Frustrating spins 1 on a triangle of triangles

All 9 sites have spin s = 1. H = Σ J Sᵢ·Sⱼ over 12 bonds:
J = 2 on 1–2, 2–3, 4–5, 5–6, 7–8, 8–9
J = −1 on 1–9, 3–4, 6–7
J = x on 1–3, 4–6, 7–9
As x rises from 0, bound the first point x* at which the ground state's total spin changes.

Bounds are rounded outwards (lower ones down, upper ones up), and the intercepts and slopes of the states' lines are rounded up. Percentages come from the printed bounds.

Write H = A + xB. For x ≤ 0, Lieb–Mattis applies to the sublattices {1,3,4,6,7,9} and {2,5,8}, of spins 6×1 = 6 and 3×1 = 3, so S = 3. Let E be the lowest energy with S = 3, and F that of the other 9 sectors. Certified diagonalization (0.4 s) gives, at x = 0:
S | multiplets | energy ≥ | slope ⟨B⟩ ≤
0 | 232 | −17.843 | 2.134
1 | 603 | −17.997 | 2.212
2 | 750 | −18.813 | 2.464
3 | 672 | −20.055 | 2.985
4 | 468 | −16.462 | 2.989
5 | 258 | −12.558 | 2.994
6 | 111 | −8.344 | 2.989
The 3 sectors left out have energy ≥ −2.802.

Split B into solvable pieces:
  S₁·S₃ ≥ −1×(1 + 1) = −2; likewise S₄·S₆ and S₇·S₉
So B ≥ −3×2 = −6. By Weyl, F ≥ −18.813 − 6x while E's state at x = 0 gives E ≤ −20.054 + 2.985x, so x* ≥ 1.241/8.985 ≥ 0.138.

E and F are concave, so they lie above their chords and below their states' lines ⟨A⟩ + x⟨B⟩. The spin holds while one of E's lines is under F's chords, and has changed once one of F's lines is under E's chords. A coarse scan first finds the spin changed at x = 1.5, so start there.
x = 1.5: E ≥ −15.6 with line −20.012 + 2.943x, and F ≥ −17.501 (S = 0) with line −13.818 − 2.454x.
  −20.054 + 2.985x minus F's chord is −1.241 at 0 and 1.9245 at 1.5, so x* ≥ 1.5×1.241/3.1655 ≥ 0.58.
  −13.818 − 2.454x minus E's chord is 6.237 at 0 and −1.899 at 1.5, so x* ≤ 1.5×6.237/8.136 ≤ 1.15.
x = 1: E ≥ −17.078 with line −20.044 + 2.968x, and F ≥ −16.905 (S = 2) with line −18.265 + 1.361x.
  [0, 1] is safe: at worst, at 1, −17.076 < −16.905.
  −20.044 + 2.968x minus F's chord is −0.171 at 1 and 1.909 at 1.5, so x* ≥ 1 + 0.5×0.171/2.08 ≥ 1.041.
  −18.265 + 1.361x minus E's chord is 0.174 at 1 and −0.6235 at 1.5, so x* ≤ 1 + 0.5×0.174/0.7975 ≤ 1.110.
x = 1.15: E ≥ −16.633 with line −20.038 + 2.962x, and F ≥ −16.775 (S = 0) with line −15.055 − 1.495x.
  −20.038 + 2.962x minus F's chord is −0.171 at 1 and 0.1433 at 1.15, so x* ≥ 1 + 0.15×0.171/0.3143 ≥ 1.081.
  −18.265 + 1.361x minus E's chord is 0.174 at 1 and −0.06685 at 1.15, so x* ≤ 1 + 0.15×0.174/0.24085 ≤ 1.109.
x = 1.1: E ≥ −16.7808 with line −20.0408 + 2.9637x, and F ≥ −16.7728 (S = 2) with line −18.1848 + 1.2837x.
  [1, 1.1] is safe: at worst, at 1.1, −16.780 < −16.773.
  −20.0408 + 2.9637x minus F's chord is −0.00793 at 1.1 and 0.142455 at 1.15, so x* ≥ 1.1 + 0.05×0.00793/0.150385 ≥ 1.1026.
  −18.1848 + 1.2837x minus E's chord is 0.00807 at 1.1 and −0.075545 at 1.15, so x* ≤ 1.1 + 0.05×0.00807/0.083615 ≤ 1.1049.

So 1.1026 ≤ x* ≤ 1.1049. The width is 0.21% of the lower end, and Weyl's bound reached 13% of that end. To first order in x, S = 2 would cross at (−18.813 + 20.055)/(2.985 − 2.464) ≈ 2.38. Classical spins start to cant near 1.00. Further diagonalization finds a ground state with S = 2 at x = 1.11; S = 0 at x = 1.5, 2, 3, 5 and 10.